Order of two Bloch levels at X in a tetragonal lattice with space group P4cc

A particle in the infinite continuum has H = −∇² + V, with

V = −0.8 C₁ − 0.8 C₂ + 0.8 C₃ + 0.8 C₄
C₁ = cos x + cos y
C₂ = cos x cos y
C₃ = sin 2z
C₄ = sin 2x sin y cos z − sin x sin 2y cos z

The coordinates are the phases bᵢ·r of the cell's reciprocal basis, so ∇² = ∂x² + ∂y² + 0.75∂z², with energies in units of ħ²b₁²/2m. Reciprocal vectors G = (h, j, l) have integer entries, and |G|² = h² + j² + 0.75l².

At Bloch vector k = (1/2, 0, 0), sector A is even under (x, y, z) → (x, −y, z + π), and odd under (−x, y, z + π). Sector B is even under (−x, y, z + π) and (x, −y, z + π). Bound their lowest levels, E_A and E_B, and Δ = E_B − E_A.

Bounds are rounded outwards (lower ones down, upper ones up), and each term in a sum's upper bound is rounded up. Percentages, and bounds on Δ for this V, come from the printed numbers.

Term by term V ≥ −(0.8×2 + 0.8×1 + 0.8×1 + 0.8×2) = −4.8, and subdividing the cell proves V ≥ v = −3.21.

Sector A has symmetrized waves of kinetic energy 0.25, 1.25, 2, …, of which nine are needed.

function | kinetic energy t | mean square
f₁ = sin(x/2) | 0.25 | 1/2
f₂ = sin(x/2) cos y | 1.25 | 1/4
f₃ = sin(3x/2) | 2.25 | 1/2
f₄ = sin(3x/2) cos y | 3.25 | 1/4
f₅ = sin(x/2) sin 2z | 3.25 | 1/4
f₆ = cos(3x/2) sin y cos z | 4 | 1/8
f₇ = cos(x/2) sin 2y cos z | 5 | 1/8
f₈ = cos(3x/2) sin 2y cos z | 7 | 1/8
f₉ = cos(5x/2) sin y cos z | 8 | 1/8

C₁f₁ = −(1/2) f₁ + f₂ + (1/2) f₃
C₂f₁ = −(1/2) f₂ + (1/2) f₄
C₃f₁ = f₅
C₄f₁ = (1/2) f₆ − (1/2) f₇ + (1/2) f₈ − (1/2) f₉
Vf₁ = 0.4 f₁ − 0.4 f₂ − 0.4 f₃ − 0.4 f₄ + 0.8 f₅ + 0.4 f₆ − 0.4 f₇ + 0.4 f₈ − 0.4 f₉

So f₁ has energy θ = 0.25 + 0.4 = 0.65, and squared couplings (after normalization) w₂ = 0.4²/2 = 0.08, w₃ = 0.4² = 0.16, w₄ = 0.4²/2 = 0.08, w₅ = 0.8²/2 = 0.32, w₆ = 0.4²/4 = 0.04, w₇ = 0.4²/4 = 0.04, w₈ = 0.4²/4 = 0.04 and w₉ = 0.4²/4 = 0.04. Orthogonal to f₁, H ≥ t + v ≥ 1.25 − 3.21 = −1.96. By the Schur complement, any E below −1.96 with Σ w/(t + v − E) ≤ θ − E is a lower bound. At E = −2 the sum is 0.08/0.04 + 0.16/1.04 + 0.4/2.04 + 0.04/2.79 + 0.04/3.79 + 0.04/5.79 + 0.04/6.79 ≤ 2.000 + 0.154 + 0.197 + 0.015 + 0.011 + 0.007 + 0.006 = 2.390, and θ − E = 2.65, so E_A ≥ −2. Temple's inequality gives nothing from f₁, since −1.96, the bound on the sector's second level, doesn't exceed θ. V averages 0.4 in f₅, so f₁ + u f₅ has energy (0.65 + 0.8 u + 1.825 u²)/(1 + 0.5 u²), and u = −0.26 gives E_A ≤ 0.55.

Sector B starts at t = 0.25, 1.25, 2, …, of which nine are needed.

function | t | mean square
g₁ = cos(x/2) | 0.25 | 1/2
g₂ = cos(x/2) cos y | 1.25 | 1/4
g₃ = cos(3x/2) | 2.25 | 1/2
g₄ = cos(3x/2) cos y | 3.25 | 1/4
g₅ = cos(x/2) sin 2z | 3.25 | 1/4
g₆ = sin(3x/2) sin y cos z | 4 | 1/8
g₇ = sin(x/2) sin 2y cos z | 5 | 1/8
g₈ = sin(3x/2) sin 2y cos z | 7 | 1/8
g₉ = sin(5x/2) sin y cos z | 8 | 1/8

C₁g₁ = (1/2) g₁ + g₂ + (1/2) g₃
C₂g₁ = (1/2) g₂ + (1/2) g₄
C₃g₁ = g₅
C₄g₁ = (1/2) g₆ − (1/2) g₇ − (1/2) g₈ + (1/2) g₉
Vg₁ = −0.4 g₁ − 1.2 g₂ − 0.4 g₃ − 0.4 g₄ + 0.8 g₅ + 0.4 g₆ − 0.4 g₇ − 0.4 g₈ + 0.4 g₉

Here θ = 0.25 − 0.4 = −0.15, and w₂ = 1.2²/2 = 0.72, w₃ = 0.4² = 0.16, w₄ = 0.4²/2 = 0.08, w₅ = 0.8²/2 = 0.32, w₆ = 0.4²/4 = 0.04, w₇ = 0.4²/4 = 0.04, w₈ = 0.4²/4 = 0.04 and w₉ = 0.4²/4 = 0.04. E must stay below 1.25 − 3.21 = −1.96. At E = −2.35 the sum is 0.72/0.39 + 0.16/1.39 + 0.4/2.39 + 0.04/3.14 + 0.04/4.14 + 0.04/6.14 + 0.04/7.14 ≤ 1.847 + 0.116 + 0.168 + 0.013 + 0.010 + 0.007 + 0.006 = 2.167, and θ − E = 2.2, so E_B ≥ −2.35. Temple fails, as −1.96 ≤ θ. V averages −0.4 in g₂, so g₁ + u g₂ has energy (−0.15 − 1.2 u + 0.425 u²)/(1 + 0.5 u²), and u = 0.81 gives E_B ≤ −0.63.

So far −2.9 ≤ Δ ≤ 1.37, which leaves the order open. Now let P project on a sector's n functions of least kinetic energy, listed above or not. Ritz's upper bound ignores the rest. Schur's lower bound keeps the couplings to them, but lowers V to −3.21 among them. Aronszajn's lowers W = V + 3.21 ≥ 0 to WP(PWP)⁻¹PW, and also bounds the second level, which Temple's inequality needs.

sector | n | Ritz (upper) | Schur | Aronszajn | Temple | (upper − best lower)/splitting | time
A | 1 | 0.65 | −2.00 | −1.97 | no bound | 231% | 3 ms
A | 4 | 0.58 | −1.16 | −1.05 | no bound | 143% | 3 ms
A | 10 | 0.27 | 0.08 | 0.12 | −0.45 | 13% | 3 ms
A | 23 | 0.216 | 0.200 | 0.201 | 0.102 | 1.3% | 5 ms
A | 54 | 0.2069 | 0.2058 | 0.2058 | 0.1912 | 0.097% | 11 ms
A | 126 | 0.206081 | 0.206070 | 0.206070 | 0.205776 | 0.00097% | 42 ms
B | 1 | −0.15 | −2.35 | −2.09 | no bound | 171% | 4 ms
B | 4 | −0.63 | −1.49 | −1.33 | no bound | 62% | 3 ms
B | 10 | −0.85 | −1.03 | −0.99 | −1.11 | 12% | 3 ms
B | 23 | −0.922 | −0.935 | −0.934 | −0.959 | 1.1% | 5 ms
B | 54 | −0.93002 | −0.93053 | −0.93051 | −0.93306 | 0.043% | 10 ms
B | 126 | −0.9304266 | −0.9304310 | −0.9304309 | −0.9304752 | 0.00038% | 38 ms

Hence −1.1365119 ≤ Δ ≤ −1.1364966, and B is lower. Among all the levels at this k (uncertified), E_A is band 3 and E_B is band 1.

First-order perturbation theory gives Δ = −0.8. Second order gives 0.65 − 0.08/1 − 0.16/2 − 0.4/3 − 0.04/3.75 − 0.04/4.75 − 0.04/6.75 − 0.04/7.75 ≈ 0.326 for A, which is provably too high, by about 11% of |Δ|. For B it gives −0.15 − 0.72/1 − 0.16/2 − 0.4/3 − 0.04/3.75 − 0.04/4.75 − 0.04/6.75 − 0.04/7.75 ≈ −1.114, which is provably too low, by about 16% of |Δ|.

With λV in place of V, the two unrounded second-order sums predict Δ ≈ −0.8 λ − 0.64 λ².

λ | predicted | certified Δ
−1 | 0.160 | [0.379, 0.380]
0.25 | −0.240 | [−0.239, −0.238]
0.5 | −0.560 | [−0.534, −0.533]
1 | −1.44 | [−1.14, −1.13]
2 | −4.16 | [−2.01, −2.00]
4 | −13.4 | [−3.09, −3.08]